The head of the 2 ← 0 band of ²⁰²Hg¹H⁺

For the ¹Σ⁺ state of ²⁰²Hg¹H⁺, let ρ = r/(1.601 Å) > 0 be the scaled bond length and z = 1 − 1/ρ. At rotational quantum number J, in cm⁻¹,

H_J = 6.558(−d²/dρ² + J(J + 1)/ρ²) + V, V = 152900z² − 82000z³ − 167000z⁴ − 197000z⁵ + 1000000z⁶.

The constant B = 6.558 belongs to the reduced mass 1.0028 u. V was fitted to CCSD(T)/def2-TZVPP energies from 1.30 to 2.24 Å (rms error 9 cm⁻¹ about its unrounded minimum) and made to keep a single well outside that range; the rounded numbers define H_J.

Its eigenvalues are E(v, J), v = 0, 1, …. The R branch has lines R(J) = E(2, J + 1) − E(0, J). Find a J at which they stop rising and turn back, and prove it. All claims are about this model, not about experiment.

Bounds, including derived ones, are rounded outwards (lower ones down, upper ones up). Widths come from the rounded bounds, not all of which are printed.

An uncertified grid solution has rotational constants B₀ = 6.4569 and B₂ = 6.0421. With m = J + 1 the lines are then near 3743.31 + 12.499m − 0.4148m², highest at J ≈ 14.1. The centrifugal term −4Dm³, with D = 6.558²/152900 = 0.000281, moves this to 13.2, and the grid's own lines peak at J = 13. A proof needs opposite signs for

R(13) − R(12) = E(2, 14) − E(2, 13) − E(0, 13) + E(0, 12),
R(14) − R(13) = E(2, 15) − E(2, 14) − E(0, 14) + E(0, 13).

Upper bounds alone decide neither. Sharp lower bounds up to v = 2 need a rough one on v = 3. Sturm's theorem gives V ≥ 105000z² on z < 1. This Kratzer potential has the exact levels 105000·(1 − g/n²), with g = 105000/6.558 = 16010.9790 and n = v + ½ + √(g + (J + ½)²). Hence E(3, 12) ≥ 6511 (n = 130.650419), E(3, 13) ≥ 6665 (n = 130.752619), E(3, 14) ≥ 6830 (n = 130.862589) and E(3, 15) ≥ 7006 (n = 130.980308).

At J = 14, the 3 functions ρ^(147.6 + k) exp(−142ρ), k = 0, 1, 2, have Ritz values θ = 2334.08, 4207.36, 5993.57, rounded up. The residuals (H − θᵢ)φᵢ of the Ritz vectors have the Gram matrix

G ≈ [2029.1, −1043.7, 732.45; −1043.7, 9077.0, −4215.9; 732.45, −4215.9, 20012].

The distances to 6830 are d = 4495.9, 2622.6, 836.43. Lehmann's lower bounds are the eigenvalues of the matrix form of Temple's formula,

θᵢδᵢⱼ − Gᵢⱼ/√(dᵢdⱼ) ≈ [2333.62, 0.30, −0.38; 0.30, 4203.89, 2.85; −0.38, 2.85, 5969.64],

namely E(0, 14) ≥ 2333.61, E(1, 14) ≥ 4203.88 and E(2, 14) ≥ 5969.64.

The table's first two rows take their upper bounds from ρ^147.6 to ρ^149.6, times exp(−142ρ), and each later row adds one power at either end. Widths of enclosures are relative to 2B = 13.116, the spacing of lines near the band's origin. Bounds that are not printed are kept to 6 decimals. Lehmann's times leave out optimizing the Kratzer potential and the exponents.

lower bounds | width of E(0, 14) | width of E(2, 14) | R(13) − R(12) | R(14) − R(13) | time
Kratzer | 1250% | 5190% | [−844, 848] | [−842, 846] | 100 ms
Lehmann, 3 functions | 3.6% | 182% | [−25, 26] | [−26, 25] | 20 ms
Lehmann, 5 functions | 0.0037% | 165% | [−21, 23] | [−22, 22] | 20 ms
Lehmann, 7 functions | 0.00035% | 0.26% | [0.636, 0.696] | [−0.308, −0.221] | 30 ms
Lehmann, 9 functions | 3.0×10⁻⁵% | 0.10% | [0.656, 0.682] | [−0.274, −0.245] | 30 ms
Lehmann, 11 functions | 7.6×10⁻⁶% | 0.0014% | [0.66926, 0.66971] | [−0.25864, −0.25830] | 40 ms

Both signs are first decided with 7 functions. The last row gives

J | E(0, J) | E(2, J + 1) | R(J)
12 | [1990.600828, 1990.600829] | [5823.78989, 5823.79014] | [3833.189061, 3833.189312]
13 | [2156.021314, 2156.021315] | [5989.87989, 5989.88008] | [3833.858575, 3833.858766]
14 | [2333.743121, 2333.743122] | [6167.34325, 6167.34339] | [3833.600128, 3833.600269]

So the R branch of ²⁰²Hg¹H⁺ turns back at J = 13, about 90.5 cm⁻¹ above the band's origin. The rigid estimate 14.1 is 1 line too late, and the corrected one, 13.2, names the right line.

Gaps and ratios use the printed bounds unless stated. Intermediate decimals and uncertified values are each rounded from full precision.